A particle in a polyomino of 20 squares

· · · · · A B C
D · · · · E · ·
F G H I J K · ·
L M N O P · · ·
Q · R S T · · ·

A to T are unit squares. Bound the lowest eigenvalue λ of the continuum −∇² in the lettered region, with ψ = 0 on its walls. Is the five-point finite-difference eigenvalue a bound here?

Bounds are rounded outwards (lower ones down, upper ones up). Gaps and percentages come from the printed bounds.

Enlarging the region lowers λ, so the enclosing 8×5 box gives λ ≥ π²(1/64 + 1/25) ≥ 0.5489. Rounding it into a disc of the same area 20 also lowers it (Faber–Krahn), so λ ≥ 2.4048²π/20 ≥ 0.9084. Along a wall-to-wall chord of length ℓ, the kinetic energy is at least π²/ℓ² per unit probability. Summed over the axis-parallel chords through a point, 1/ℓ² is 1/36 + 1/16 = 13/144 in F; 1/25 + 1/16 = 41/400 in L; 1/36 + 1/9 = 5/36 in H, I, J and K; 1/25 + 1/9 = 34/225 in N, O and P; 1/9 + 1/9 = 2/9 in A, R, S and T; 1/36 + 1/4 = 5/18 in G; and no less in B, C, D, E, M and Q. So λ ≥ 13π²/144 ≥ 0.8910.

The inscribed 3×3 rectangle HIJNOPRST gives λ ≤ 2π²/9 ≤ 2.194. A better trial state mixes the normalized ground states of two rectangles, each extended by zero: u₁ on HIJNOPRST (3×3, level 2.194) and u₂ on FGHIJLMNOP (5×2, level 2.863). Where they overlap, (∫uᵢuⱼ, ∫∇uᵢ·∇uⱼ) is (0.593, 0.886) for u₁u₂. These are rounded to the safe side, and ψ = 5u₁ + 2u₂ has ∫ψ² ≥ 40.86 and ∫|∇ψ|² ≤ 84.022, so λ ≤ 2.057.

Hersch's method gives each shared edge its own number p, and adds p∫ψ² over that edge to the energy on one side and −p∫ψ² on the other, which changes nothing in total. Each square then separates into intervals with these Robin coefficients at their ends (∞ at walls), and λ is at least the lowest square's level. The table gives each interval's two coefficients and its ground state, with rounded constants and coordinates measured within the square, and adds up the exact levels, each rounded down.

square | x ends: ground state | y ends: ground state | level ≥
A | (∞, 2.83): sin(2.43x) | (−2.09, ∞): sinh(2.02(1−y)) | 5.913 − 4.070 = 1.843
B | (−2.83, 2.85): sinh(2.83(1−x) + 2.8) | (∞, ∞): sin(πy) | −8.009 + 9.869 = 1.860
C | (−2.85, ∞): sinh(2.83(1−x)) | (∞, ∞): sin(πy) | −8.011 + 9.869 = 1.858
D | (∞, ∞): sin(πx) | (−2.85, ∞): sinh(2.83(1−y)) | 9.869 − 8.011 = 1.858
E | (∞, ∞): sin(πx) | (−2.83, 2.09): cosh(2.83(1−y) + 0.95) | 9.869 − 8.026 = 1.843
F | (∞, −0.88): sin(0.593x) | (0.06, 2.85): sin(1.22(1−y) + 0.40) | 0.351 + 1.480 = 1.831
G | (0.88, −0.51): sinh(0.265x + 0.31) | (−0.27, ∞): sin(1.38(1−y)) | −0.071 + 1.896 = 1.825
H | (0.51, −0.08): cos(0.583x − 0.72) | (−0.45, ∞): sin(1.22(1−y)) | 0.339 + 1.479 = 1.818
I | (0.08, 0.64): cos(0.785x − 0.10) | (−0.56, ∞): sin(1.10(1−y)) | 0.616 + 1.209 = 1.825
J | (−0.64, 2.09): sin(0.275(1−x) + 0.13) | (−0.33, ∞): sin(1.33(1−y)) | 0.075 + 1.761 = 1.836
K | (−2.09, ∞): sinh(2.02(1−x)) | (∞, 2.83): sin(2.43y) | −4.070 + 5.913 = 1.843
L | (∞, −0.82): sin(0.722x) | (2.85, −0.06): sin(1.14y + 0.38) | 0.520 + 1.295 = 1.815
M | (0.82, −1.04): cosh(1.07x + 1.0) | (∞, 0.27): sin(1.73y) | −1.152 + 2.978 = 1.826
N | (1.04, −0.17): cos(0.730x − 0.96) | (1.07, 0.45): cos(1.13y − 0.76) | 0.532 + 1.286 = 1.818
O | (0.17, 0.66): cos(0.854x − 0.20) | (0.64, 0.56): cos(1.04y − 0.55) | 0.729 + 1.087 = 1.816
P | (−0.66, ∞): sin(0.976(1−x)) | (0.63, 0.33): cos(0.933y − 0.59) | 0.953 + 0.871 = 1.824
Q | (∞, ∞): sin(πx) | (∞, −2.85): sinh(2.83y) | 9.869 − 8.011 = 1.858
R | (∞, −0.21): sin(1.42x) | (∞, −1.07): sinh(0.461y) | 2.028 − 0.213 = 1.815
S | (0.21, 0.72): cos(0.902x − 0.23) | (∞, −0.64): sin(1.00y) | 0.814 + 1.005 = 1.819
T | (−0.72, ∞): sin(0.891(1−x)) | (∞, −0.63): sin(1.02y) | 0.794 + 1.031 = 1.825

Hence λ ≥ 1.815, set by L and R. Subdividing tightens this. Each row below uses the optimal p on its grid for the lower bound, and Rayleigh–Ritz with piecewise biquadratic functions for the upper one. Graded parts grow as 1:3:5:… from both ends.

parts per side | numbers p | functions | lower | upper | gap/upper | time
1 | 25 | 51 | 1.821 | 1.906 | 4.5% | 6 ms
2 equal | 130 | 261 | 1.854 | 1.895 | 2.2% | 10 ms
4 equal | 580 | 1161 | 1.872 | 1.892 | 1.1% | 40 ms
8 equal | 2440 | 4881 | 1.8821 | 1.8901 | 0.42% | 0.2 s
8 graded | 2440 | 4881 | 1.8852 | 1.8895 | 0.23% | 0.2 s
16 graded | 10000 | 20001 | 1.8881 | 1.8894 | 0.069% | 1.1 s

The certificate's 1.815 closes 92% of the gap between Faber–Krahn's 0.9084 and the upper bound 1.8894.

On a box, the five-point Laplacian always underestimates λ. On this region it gives, in floating point:

spacing | inner points | eigenvalue | verdict
1/2 | 51 | 1.8954 | too high
1/3 | 136 | 1.9001 | too high
1/4 | 261 | 1.8993 | too high
1/6 | 631 | 1.8969 | too high
1/8 | 1161 | 1.8951 | too high
1/12 | 2701 | 1.8931 | too high
1/16 | 4881 | 1.8920 | too high
1/24 | 11161 | 1.8910 | too high

So it is not a lower bound here.